Cutting a C₂₄H₁₈ dication with four hexagons into fragments: lower bounds in the extended Hubbard model

The neutral parent is C₂₄H₁₈, with the SMILES C=CC(=Cc1ccc2cc3ccccc3cc2c1)c1ccccc1. Its 24 carbons, numbered in that order, have one π orbital each, and the 27 bonds are 1–2–…–18, 19–20–21–22–23–24, 3–19, 5–18, 8–17, 10–15 and 19–24. The Hamiltonian is H = −Σ tᵢⱼhᵢⱼ + U Σ nᵢ↑nᵢ↓ + V Σ (nᵢ − 1)(nⱼ − 1), where hᵢⱼ = Σσ (c†ᵢσ cⱼσ + h.c.) hops along a bond. The hopping tᵢⱼ is 1.1 on 1–2 and 3–4, 0.9 on 2–3, 3–19 and 4–5, and 1 on the other bonds, with U = 6 and V = 1.5 on the bonds.

We bound E₀, the lowest energy of this finite lattice model with 22 π electrons, using interacting pieces of at most six atoms.

Bounds are rounded outwards (lower ones down, upper ones up). Gaps and percentages come from the printed numbers.

From above, the best determinant found, with Sᶻ = 1, gives −13.073 and a matrix-product state of bond dimension 300 gives E₀ ≤ −16.768, with a hopping energy of −25.2. For a lower bound, put xᵢ = nᵢ − 1 and qᵢ = xᵢ²/2. Since Σxᵢ = −2, the on-site terms equal 6Σqᵢ − 6, and any multiple μ(Σxᵢ + 2) can be subtracted. If H is cut into pieces, E₀ is at least the sum of their lowest eigenvalues, each taken over all electron numbers N and spins S (Anderson's bound).

Start with the bonds. Each term is shared equally among those of the 27 pieces that contain it. Here μ = −3.6, which leaves a constant of 1.2. Like pieces share a row.

piece | how many | N, S | energy ≥
−1.1h₁₂ + 6q₁ + 3q₂ + 3.6x₁ + 1.8x₂ + 1.5x₁x₂ | 1 | 1, 1/2 | −1.561
−0.9h₂₃ + 3q₂ + 2q₃ + 1.8x₂ + 1.2x₃ + 1.5x₂x₃ | 2 | 2, 0 | −1.424
−1.1h₃₄ + 2q₃ + 3q₄ + 1.2x₃ + 1.8x₄ + 1.5x₃x₄ | 1 | 2, 0 | −1.807
−0.9h₃,₁₉ + 2(q₃ + q₁₉) + 1.2(x₃ + x₁₉) + 1.5x₃x₁₉ | 1 | 2, 0 | −1.568
−h₅₆ + 2q₅ + 3q₆ + 1.2x₅ + 1.8x₆ + 1.5x₅x₆ | 12 | 2, 0 | −1.615
−h₆₇ + 3(q₆ + q₇) + 1.8(x₆ + x₇) + 1.5x₆x₇ | 8 | 2, 0 | −1.387
−h₈,₁₇ + 2(q₈ + q₁₇) + 1.2(x₈ + x₁₇) + 1.5x₈x₁₇ | 2 | 2, 0 | −1.766

So E₀ ≥ 1.2 − 1.561 − 2×1.424 − 1.807 − 1.568 − 12×1.615 − 8×1.387 − 2×1.766 = −40.592. The pieces' ground states disagree: ⟨q₆⟩ is 0.162 in {6, 7} but 0.203 in {5, 6} (the symmetry-averaged trial state has 0.115). Moving a little of a term to the piece where it contributes the higher energy raises the sum.

The next table tunes the shares, then adds a free-electron piece that spans the whole graph (its minimum is −Σ|one-electron levels|), and then lets overlapping pieces trade terms Sᵢ·Sⱼ, xᵢxⱼ and longer hops that cancel in the sum. Each entry has its own tuned μ. A piece that lies inside a larger one is dropped. A linking piece is a bond that those rings miss, with its neighbours if that makes at most six.

pieces | how many | atoms in each | equal | tuned | free piece | trades | gap/hopping energy | seconds
bonds | 27 | 2 | −40.45 | −39.67 | −28.79 | −28.79 | 48% | 6.8
stars (an atom and its neighbours) | 23 | 3–4 | −24.37 | −21.53 | −21.53 | −21.33 | 18% | 11
connected triples | 37 | 3 | −27.21 | −24.61 | −24.00 | −23.14 | 25% | 17
hexagons with linking pieces | 8 | 5–6 | −21.44 | −19.71 | −19.71 | −19.42 | 11% | 39
connected sets of four | 57 | 4 | −25.99 | −20.77 | −20.77 | −20.38 | 14% | 140
bonds with all their neighbours | 26 | 4–6 | −23.67 | −19.96 | −19.96 | −19.53 | 11% | 59

For the hexagons with linking pieces, the three steps remove 37%, 0% and 6% of the equal shares' gap.

Here is a whole certificate on the hexagons with linking pieces, with the shares from the column “tuned” rounded. Here μ = −2, which leaves a constant of −2. A piece's slack is its mean in the trial state less its bound.

piece | copies | N, S | energy ≥ | slack
−1.1h₁₂ − 0.8h₂₃ − 0.5h₃₄ − 0.4h₃,₁₉ + 6q₁ + 5.7q₂ + 3.2q₃ + q₄ + 0.9q₁₉ + 2x₁ + 1.9x₂ + x₃ + 0.3(x₄ + x₁₉) + 1.5x₁x₂ + 1.1x₂x₃ + 0.6x₃x₄ + 0.8x₃x₁₉ | 1 | 5, 1/2 | −1.912 | 0.205
−0.1(h₃₄ + h₃,₁₉) + 0.1(q₂ + q₅ + q₁₉) + 0.5(q₃ + q₄) + 0.1(x₃ + x₅) + 0.2x₄ + 0.1(x₂x₃ + x₃x₄ + x₃x₁₉) + 0.2x₄x₅ | 1 | 4, 0 or 4, 1 | −0.215 | 0.125
−0.1h₂₃ − 0.2(h₃₄ + h₁₉,₂₀ + h₁₉,₂₄) − 0.4h₃,₁₉ + 0.2q₂ + 1.7q₃ + 0.5q₄ + 2.3q₁₉ + 0.4(q₂₀ + q₂₄) + 0.1(x₂ + x₂₀ + x₂₄) + 0.6(x₃ + x₁₉) + 0.2x₄ + 0.3(x₂x₃ + x₃x₄) + 0.6x₃x₁₉ + 0.4(x₁₉x₂₀ + x₁₉x₂₄) | 1 | 5, 1/2 | −0.678 | 0.176
−0.3h₃₄ − 0.9h₄₅ − 0.4(h₅₆ + h₅,₁₈) + 0.6q₃ + 4(q₄ + q₅) + 0.8q₆ + 0.5q₁₈ + 0.3(x₃ + x₆) + 1.3x₄ + 1.1x₅ + 0.1x₁₈ + 0.5(x₃x₄ + x₅x₁₈) + 1.3x₄x₅ + 0.6x₅x₆ | 1 | 4, 1 | −1.317 | 0.334
−0.6(h₅₆ + h₅,₁₈) − (h₆₇ + h₇₈ + h₁₇,₁₈) − 0.7h₈,₁₇ + 1.9q₅ + 5.2q₆ + 6q₇ + 3.2q₈ + 3.3q₁₇ + 5.5q₁₈ + 0.8x₅ + 1.7x₆ + 2x₇ + x₈ + 1.2x₁₇ + 1.9x₁₈ + 0.9x₅x₆ + x₅x₁₈ + 1.5(x₆x₇ + x₇x₈ + x₁₇x₁₈) + 0.7x₈x₁₇ | 1 | 5, 1/2 | −3.341 | 0.651
−(h₈₉ + h₉,₁₀ + h₁₅,₁₆ + h₁₆,₁₇) − 0.3h₈,₁₇ − 0.4h₁₀,₁₅ + 2.8(q₈ + q₁₀ + q₁₅) + 6(q₉ + q₁₆) + 2.7q₁₇ + x₈ + 2(x₉ + x₁₆) + 0.8(x₁₀ + x₁₅ + x₁₇) + 1.5(x₈x₉ + x₉x₁₀ + x₁₅x₁₆ + x₁₆x₁₇) + 0.8x₈x₁₇ + 0.7x₁₀x₁₅ | 1 | 5, 1/2 | −3.558 | 1.048
−(h₁₀,₁₁ + h₁₁,₁₂ + h₁₂,₁₃ + h₁₃,₁₄ + h₁₄,₁₅) − 0.6h₁₀,₁₅ + 3.2(q₁₀ + q₁₅) + 6(q₁₁ + q₁₂ + q₁₃ + q₁₄) + 1.2(x₁₀ + x₁₅) + 2(x₁₁ + x₁₂ + x₁₃ + x₁₄) + 1.5(x₁₀x₁₁ + x₁₁x₁₂ + x₁₂x₁₃ + x₁₃x₁₄ + x₁₄x₁₅) + 0.8x₁₀x₁₅ | 1 | 5, 1/2 | −3.567 | 0.476
−0.8(h₁₉,₂₀ + h₁₉,₂₄) − (h₂₀,₂₁ + h₂₁,₂₂ + h₂₂,₂₃ + h₂₃,₂₄) + 2.7q₁₉ + 5.6(q₂₀ + q₂₄) + 6(q₂₁ + q₂₂ + q₂₃) + 1.1x₁₉ + 1.9(x₂₀ + x₂₄) + 2(x₂₁ + x₂₂ + x₂₃) + 1.1(x₁₉x₂₀ + x₁₉x₂₄) + 1.5(x₂₀x₂₁ + x₂₁x₂₂ + x₂₂x₂₃ + x₂₃x₂₄) | 1 | 5, 1/2 | −3.309 | 0.114

So E₀ ≥ −2 − 1.912 − 0.215 − 0.678 − 1.317 − 3.341 − 3.558 − 3.567 − 3.309 = −19.897. The slacks add up to 3.129, which is this certificate's gap, and 33% of that lies in the piece on {8, 9, 10, 15, 16, 17}. The best entry in the table of all the cuts gives −19.42 ≤ E₀ ≤ −16.768.